Lower bounds from spin-reflection positivity for an acyclic C₇H₉ radical in the Pariser–Parr–Pople model

The molecule is C₇H₉, with the SMILES [CH2]C(=C)C(=C)C=C. Its seven carbons, numbered in that order, have one π orbital each, and the six bonds are 1–2–3, 4–5, 6–7, 2–4 and 4–6. The Hamiltonian is H = −t Σ hᵢⱼ + U Σ nᵢ↑nᵢ↓ + Σ Vᵢⱼ(nᵢ − 1)(nⱼ − 1), where hᵢⱼ = Σσ (c†ᵢσ cⱼσ + h.c.) hops along a bond. Here t = 2.4 eV and U = 11.13 eV. The geometry is idealized as flat, with bonds of 1.4 Å and 120° angles; 1–2–4–5 and 2–4–6–7 are trans. The last sum has each pair of atoms once. At r Å apart, Vᵢⱼ is the Mataga–Nishimoto form U/(1 + Ur/14.4) rounded to 0.01 eV, which at the shortest distances gives 5.35 eV at 1.40 Å, 3.87 eV at 2.425 Å and 3.52 eV at 2.80 Å.

E(M) is the lowest energy of this finite lattice model with seven π electrons and Sᶻ = M, that is, with total spin at least M. We certify these energies and the spin gap.

Bounds are rounded outwards (lower ones down, upper ones up), unless marked ≈. Differences and percentages come from the printed numbers, and errors marked < are rounded up.

Atoms 1, 3, 4 and 7 form one sublattice, against three in the other, and we start from half the difference, M = 1/2. Exchange particles and holes for the down spins, with a sign on one sublattice. A state becomes a 35×35 matrix W, indexed by the occupations a of four up electrons and b of four down holes. H acts as L(W) = TW + WT + D∘W, where T is the spinless hopping, ∘ multiplies entries, and D(a, b) = ½Σᵢⱼ Vᵢⱼ(aᵢ − bᵢ)(aⱼ − bⱼ) with Vᵢᵢ = 11.13 eV. Moving one electron from atom 1 to 2 costs D = 11.13 − 5.35 = 5.78 eV. The matrix V has no eigenvalue below 4.62 eV, so the cross term −a·Vb is minus a Gram matrix.

Replacing a Hermitian W by |W| can't raise that term and changes no other, so some lowest state has W₀ ⪰ 0 (Lieb). If W ≻ 0 and L(W) ⪰ eW, then E(1/2) tr(W₀W) = tr(W₀L(W)) ≥ e tr(W₀W). This matrix form of Barta's bound needs only 35×35 factorizations for 1,225 amplitudes. The Hückel levels are ±4.927, ±2.901, ±1.368 and 0 eV. W = 1 has L(W) = 2T, so the lowest four give e ≈ 2×(−9.196) = −18.392 eV. The best determinant found gives −9.60124 eV and a converged Lanczos vector −10.96307 eV. Errors below are measured from the latter, as shares of the correlation energy between the two, 1.36183 eV.

The matrix exp(−βT) is a projected spin-density-wave state, and multiplying its entries by exp(−gD), a Jastrow factor, keeps it positive (β and g are in 1/eV). With tr W² = 1 and δ = 10⁻⁷ added to the diagonal, the largest e and the Rayleigh quotient bracket E(1/2) (a dash is below −100):

β | g = 0 | g = 0.02 | g = 0.05 | g = 0.07 | g = 0.1
0.15 | [−13.3, −8.0] | [−13.6, −7.6] | [−14.2, −6.8] | [−14.5, −6.3] | [−15.0, −5.5]
0.3 | [−38, −9.9] | [−15.1, −9.9] | [−12.2, −9.6] | [−12.6, −9.2] | [−13.2, −8.5]
0.4 | [–, −9.98] | [−33, −10.23] | [−11.83, −10.27] | [−11.83, −10.09] | [−12.5, −9.5]
0.7 | [–, −9.3] | [−77, −9.96] | [−24, −10.54] | [−14.5, −10.68] | [−11.94, −10.56]
1.5 | [–, −8.6] | [–, −9.4] | [−41, −10.29] | [−28, −10.61] | [−18.4, −10.74]
3 | [–, −8.5] | [–, −9.3] | [−56, −10.21] | [−45, −10.56] | [−35, −10.71]

The best lower bound here, at β = 0.4 and g = 0.07, errs by 64%, and the best upper bound, at β = 1.5 and g = 0.1, by 16%. Lanczos vectors grown from W = 1 needn't be positive, so δ is tuned for their lower bounds.

steps | least eigenvalue of W | δ | E(1/2) ≥ | error | E(1/2) ≤ | error
4 | −0.02 | 0.1 | −12.34 | 101% | −9.925 | 76%
8 | −0.01 | 0.1 | −12.54 | 116% | −10.847 | 8.5%
12 | −0.001 | 0.01 | −12.09 | 83% | −10.9597 | 0.25%
16 | 2×10⁻⁴ | 0.001 | −11.36 | 29% | −10.96294 | 0.0095%
24 | 3×10⁻⁴ | 3×10⁻⁵ | −10.9696 | 0.48% | −10.96307 | <0.0008%

After 62 Lanczos steps, W's eigenvalues begin 0.890, 0.286, 0.213, 0.199 and 0.135. With δ = 10⁻⁷ it proves −10.96309 ≤ E(1/2) ≤ −10.96307 eV, in 0.04 s. Other sectors go the same way.

M | size of W | free electrons | E(M) ≥ | E(M) ≤ | E(M) − E(M − 1)
1/2 | 35 | −18.392 | −10.9631 | −10.9630 | –
3/2 | 21 | −15.656 | −9.3564 | −9.3563 | [1.6066, 1.6068]
5/2 | 7 | −9.854 | −5.9508 | −5.9507 | [3.4055, 3.4057]
7/2 | 1 | 0.000 | 0.0000 | 0.0000 | [5.9507, 5.9508]

So the ground state is a doublet, and the lowest state of higher spin is 1.6066 to 1.6068 eV above it, against 2.736 eV for free electrons.